The lowest energy per electron in the attractive Hubbard model on the two-leg ladder

Spin-½ electrons move on an infinite one-dimensional lattice with sites A and B in each cell. Each cell's bonds, with the far end's cell offset in brackets, are of two types:
  α (legs): A–A(1), B–B(1)
  β (rungs): A–B
Each site has three bonds.

  H = −Σ_bonds t T_ij + Σ_sites U d_i,

with T_ij = Σ_σ (c†_iσ c_jσ + h.c.), n_i = n_i↑ + n_i↓ and d_i = n_i↑ n_i↓. Here t = 1 and U = −2. What is the least x = x_c for which H + xN ≥ 0 at every electron number N? Then −x_c is the infimum of the energy per electron.

Bounds are rounded outwards (lower ones down, upper ones up), and Lanczos's values of Δ up. Percentages come from the printed bounds.

A lower bound on x_c. A pair of energy Δ shows that x_c ≥ −Δ/2. At wave number k the one-electron levels solve ε² + (4 cos k)ε + 1 + 2 cos 2k = 0. Apply c†_A↑ c†_A↓ + c†_B↑ c†_B↓, summed over the cells R with phase exp(ikR) at k = 0, to the empty lattice. Lanczos's recursion from this state has the diagonal elements −2, 0, 0, 0, 0 and squared couplings 12, 40/3, 124/15, 1212/155. Two vectors give Δ = −1 − √(1 + 12) ≤ −4.6055, and further ones −5.6489, −5.9545 and −6.0517.
A larger basis has every configuration, up to translation, that H reaches in a few steps from a pair within one site. With 96 of them, the lowest Δ is about −6.165 at k = 0, −6.035 at π/6, −5.657 at π/3, −5.066 at π/2, −4.332 at 2π/3, −3.602 at 5π/6 and −3.236 at π. At k = 0 the proved bounds are:
steps | configurations | x_c is at least
1 | 8 | 2.3027
2 | 16 | 2.8290
3 | 24 | 2.9846
4 | 32 | 3.0391
6 | 48 | 3.0720
9 | 72 | 3.0811
12 | 96 | 3.0825
One electron at k = 0 has energy at most −3.0000, so x_c ≥ 3, which is no better.

An upper bound. Spread the terms of one cell of H + xN over equivalent places in a cluster operator h, or in several (I, II, …). The whole is then a positive sum of symmetric copies of these, so if the empty state is lowest in each, it is an exact ground state. The table has the least x for which this was proved, with each type of term's total shared equally and with the shares optimized. In equal sharing, each of several clusters counts once for every symmetric copy that it has per cell. All sites are equivalent. Sites are named by position, so B1 is site B of cell 1.
row | sites | bonds | equal weights | optimized | excess over 3.0825 | seconds
(a) | A0 B0; A0 A1 | 1β; 1α | 3.542 | 3.542 | 15% | <0.1
(b) | A0 B0 A1 | 1α 1β | 3.824 | 3.387 | 9.9% | <0.1
(c) | A0 B0 A1 B1 | 2α 2β | 3.315 | 3.315 | 7.5% | <0.1
(d) | A0 A1 B1 A2 | 2α 1β | 3.849 | 3.303 | 7.2% | <0.1
(e) | A0 B0 A1 B1 A2 | 3α 2β | 3.470 | 3.255 | 5.6% | 0.2
(f) | A0 B0 A1 B1 A2 B2 | 4α 3β | 3.367 | 3.221 | 4.5% | 0.2
(g) | A0 B0 A1 B1 A2 B2 A3 | 5α 3β | 3.467 | 3.195 | 3.6% | 1
(h) | A0 B0 A1 B1 A2 B2 A3 B3 | 6α 4β | 3.362 | 3.175 | 3.0% | 3

Row (a), with sites numbered from 1 as listed, has bonds β 12 in I and α 12 in II. At x = 3.55, take
  h on I = −T_12 − 1.333(d_1 + d_2)/2 + 2.367(n_1 + n_2)/2.
  h on II = −2 T_12 − 2.667(d_1 + d_2)/2 + 4.733(n_1 + n_2)/2.
With 1, 2, … electrons the lowest levels are all positive: about 0.18, 0.006, 1.88, 3.40 on I; 0.37, 0.01, 3.77, 6.80 on II. So x_c ≤ 3.55. The table's 3.542 has a separate certificate, not shown, with less rounded coefficients.

Row (b) has bonds α 13, β 12. At x = 3.39, take
  h = −2 T_13 − T_12 − 2.772 d_1 + 0.105 d_2 − 1.333 d_3 + 3.775 n_1 + 0.745 n_2 + 2.26 n_3.
The levels are all positive: about 0.16, 0.005, 1.03, 1.98, 6.37, 9.56. So x_c ≤ 3.39. The table's 3.387 has a separate certificate.

Row (e) has bonds α 13 24 35, β 12 34. At x = 3.26, take
  h = −1.018 T_13 − 0.07 T_24 − 0.912 T_35 − 0.09 T_12 − 0.91 T_34 − 0.69 d_1 + 0.166 d_2 − 2.356 d_3 − 0.608 d_4 − 0.512 d_5 + 1.183 n_1 + 0.039 n_2 + 3.315 n_3 + 1.037 n_4 + 0.946 n_5.
The levels are all positive: about 0.002, 0.004, 0.09, 0.30, 1.14, 1.68, 2.61, 3.15, 6.67, 9.04. So x_c ≤ 3.26. The table's 3.255 has a separate certificate.

Row (f) has bonds α 13 24 35 46, β 12 34 56. At x = 3.23, take
  h = −2(T_13 + T_24 + T_35 + T_46)/4 − 0.184(T_12 + T_56)/2 − 0.816 T_34 − 1.191(d_1 + d_2 + d_5 + d_6)/4 − 2.809(d_3 + d_4)/2 + 2.371(n_1 + n_2 + n_5 + n_6)/4 + 4.089(n_3 + n_4)/2.
The levels are all positive: about 0.07, 0.007, 0.41, 0.68, 1.12, 1.41, 1.94, 2.35, 3.70, 4.69, 7.11, 8.92. So x_c ≤ 3.23. The table's 3.221 has a separate certificate.

Row (h) is best, and equal weights reach only 3.315. Result: 3.0825 ≤ x_c ≤ 3.175. So no larger complex can lie more than 0.0925 per electron below the best of the trial states. The upper bound comes from row (h), by a separate certificate that is not shown.